Bounding H² instead of H: the XXZ model on an open chain of three sites

Each site has a spin ½ with Pauli matrices X, Y, Z, and a string is a product of these. Enclose the lowest eigenvalue E₀ of
  (a) H = −X₁X₂ − Y₁Y₂ − 2X₂X₃ − 2Y₂Y₃ − Z₁Z₂ + Z₂Z₃
  (b) H = −2X₁X₂ − 2Y₁Y₂ − 2X₂X₃ − 2Y₂Y₃ − Z₁Z₂ − Z₂Z₃

Bounds are rounded outwards (lower ones down, upper ones up). Percentages come from the rounded numbers as printed.

(a) A sum Σ aP of mutually anticommuting strings squares to Σ a², so it is at least −√(Σ a²). Splitting the terms into such groups,
  −X₁X₂ + Z₂Z₃ ≥ −√(1 + 1) = −√2
  −Z₁Z₂ − 2Y₂Y₃ ≥ −√(1 + 4) = −√5
  −Y₁Y₂ − 2X₂X₃ ≥ −√(1 + 4) = −√5
and E₀ ≥ −√2 − 2√5 ≥ −5.8864.

In H², only commuting pairs leave cross terms:
  2(−X₁X₂)(−Y₁Y₂) = −2Z₁Z₂
  2(−X₁X₂)(−2X₂X₃) = 4X₁X₃
  2(−X₁X₂)(−Z₁Z₂) = −2Y₁Y₂
  2(−Y₁Y₂)(−2Y₂Y₃) = 4Y₁Y₃
  2(−Y₁Y₂)(−Z₁Z₂) = −2X₁X₂
  2(−2X₂X₃)(−2Y₂Y₃) = −8Z₂Z₃
  2(−2X₂X₃)(Z₂Z₃) = 4Y₂Y₃
  2(−2Y₂Y₃)(Z₂Z₃) = 4X₂X₃
  2(−Z₁Z₂)(Z₂Z₃) = −2Z₁Z₃
So H² = 12 − 2Z₁Z₂ + 4X₁X₃ − 2Y₁Y₂ + 4Y₁Y₃ − 2X₁X₂ − 8Z₂Z₃ + 4Y₂Y₃ + 4X₂X₃ − 2Z₁Z₃. Shifting H cancels Z₁Z₂, Y₁Y₂ and X₁X₂: (H − 1)² = 13 + 4X₁X₃ + 4Y₁Y₃ − 10Z₂Z₃ + 8Y₂Y₃ + 8X₂X₃ − 2Z₁Z₃.

Grouping again,
  4X₁X₃ − 10Z₂Z₃ ≤ √(16 + 100) = 2√29
  8X₂X₃ + 4Y₁Y₃ ≤ √(64 + 16) = 4√5
  −2Z₁Z₃ + 8Y₂Y₃ ≤ √(4 + 64) = 2√17
Thus (H − 1)² ≤ 13 + 4√5 + 2√17 + 2√29 and E₀ ≥ −5.4001.

For an upper bound, take the state (unnormalized, with Z = 1 on ↑):
  |↑↓↓⟩ + 4|↓↑↓⟩ + 5|↓↓↑⟩ on sites 1, 2 and 3, with ⟨X₁X₂⟩ = ⟨Y₁Y₂⟩ = ⟨Z₁Z₂⟩ = 4/21, ⟨X₂X₃⟩ = ⟨Y₂Y₃⟩ = 20/21, ⟨Z₂Z₃⟩ = −20/21
This gives ⟨H⟩ = −4/21 − 4/21 − 2·(20/21) − 2·(20/21) − 4/21 − 20/21 = −16/3 ≤ −5.3333.

Hence −5.4001 ≤ E₀ ≤ −5.3333, a gap of 1.3% of the trial energy's depth below the spectrum's mean (at 0). Numerically (uncertified) E₀ ≈ −5.3382, so the lower bound has 93% of the slack.

(b) Grouping the terms,
  −2X₁X₂ − Z₂Z₃ ≥ −√(4 + 1) = −√5
  −Z₁Z₂ − 2Y₂Y₃ ≥ −√(1 + 4) = −√5
  −2Y₁Y₂ − 2X₂X₃ ≥ −√(4 + 4) = −2√2
and E₀ ≥ −2√2 − 2√5 ≥ −7.3006.

The cross terms are
  2(−2X₁X₂)(−2Y₁Y₂) = −8Z₁Z₂
  2(−2X₁X₂)(−2X₂X₃) = 8X₁X₃
  2(−2X₁X₂)(−Z₁Z₂) = −4Y₁Y₂
  2(−2Y₁Y₂)(−2Y₂Y₃) = 8Y₁Y₃
  2(−2Y₁Y₂)(−Z₁Z₂) = −4X₁X₂
  2(−2X₂X₃)(−2Y₂Y₃) = −8Z₂Z₃
  2(−2X₂X₃)(−Z₂Z₃) = −4Y₂Y₃
  2(−2Y₂Y₃)(−Z₂Z₃) = −4X₂X₃
  2(−Z₁Z₂)(−Z₂Z₃) = 2Z₁Z₃
So H² = 18 − 8Z₁Z₂ + 8X₁X₃ − 4Y₁Y₂ + 8Y₁Y₃ − 4X₁X₂ − 8Z₂Z₃ − 4Y₂Y₃ − 4X₂X₃ + 2Z₁Z₃. Shifting H cancels Z₁Z₂ and Z₂Z₃: (H − 4)² = 34 + 8X₁X₃ + 12Y₁Y₂ + 12X₁X₂ + 8Y₁Y₃ + 12Y₂Y₃ + 12X₂X₃ + 2Z₁Z₃.

Grouping again,
  12X₁X₂ + 8Y₁Y₃ ≤ √(144 + 64) = 4√13
  12Y₁Y₂ + 12X₂X₃ + 2Z₁Z₃ ≤ √(144 + 144 + 4) = 2√73
  8X₁X₃ + 12Y₂Y₃ ≤ √(64 + 144) = 4√13
Thus (H − 4)² ≤ 34 + 8√13 + 2√73 and E₀ ≥ −4.9405.

For an upper bound, take the state:
  6|↑↑↓⟩ + 7|↑↓↑⟩ − 3|↑↓↓⟩ + 6|↓↑↑⟩ − 4|↓↑↓⟩ − 3|↓↓↑⟩ on sites 1, 2 and 3, with ⟨X₁X₂⟩ = ⟨Y₁Y₂⟩ = ⟨X₂X₃⟩ = ⟨Y₂Y₃⟩ = 108/155, ⟨Z₁Z₂⟩ = ⟨Z₂Z₃⟩ = −13/31
This gives ⟨H⟩ = −2·(108/155) − 2·(108/155) − 2·(108/155) − 2·(108/155) + 13/31 + 13/31 = −734/155 ≤ −4.7354.

Hence −4.9405 ≤ E₀ ≤ −4.7354, a gap of 4.3% of the trial energy's depth below the spectrum's mean (at 0). Numerically E₀ ≈ −4.7446, so the lower bound has 96% of the slack.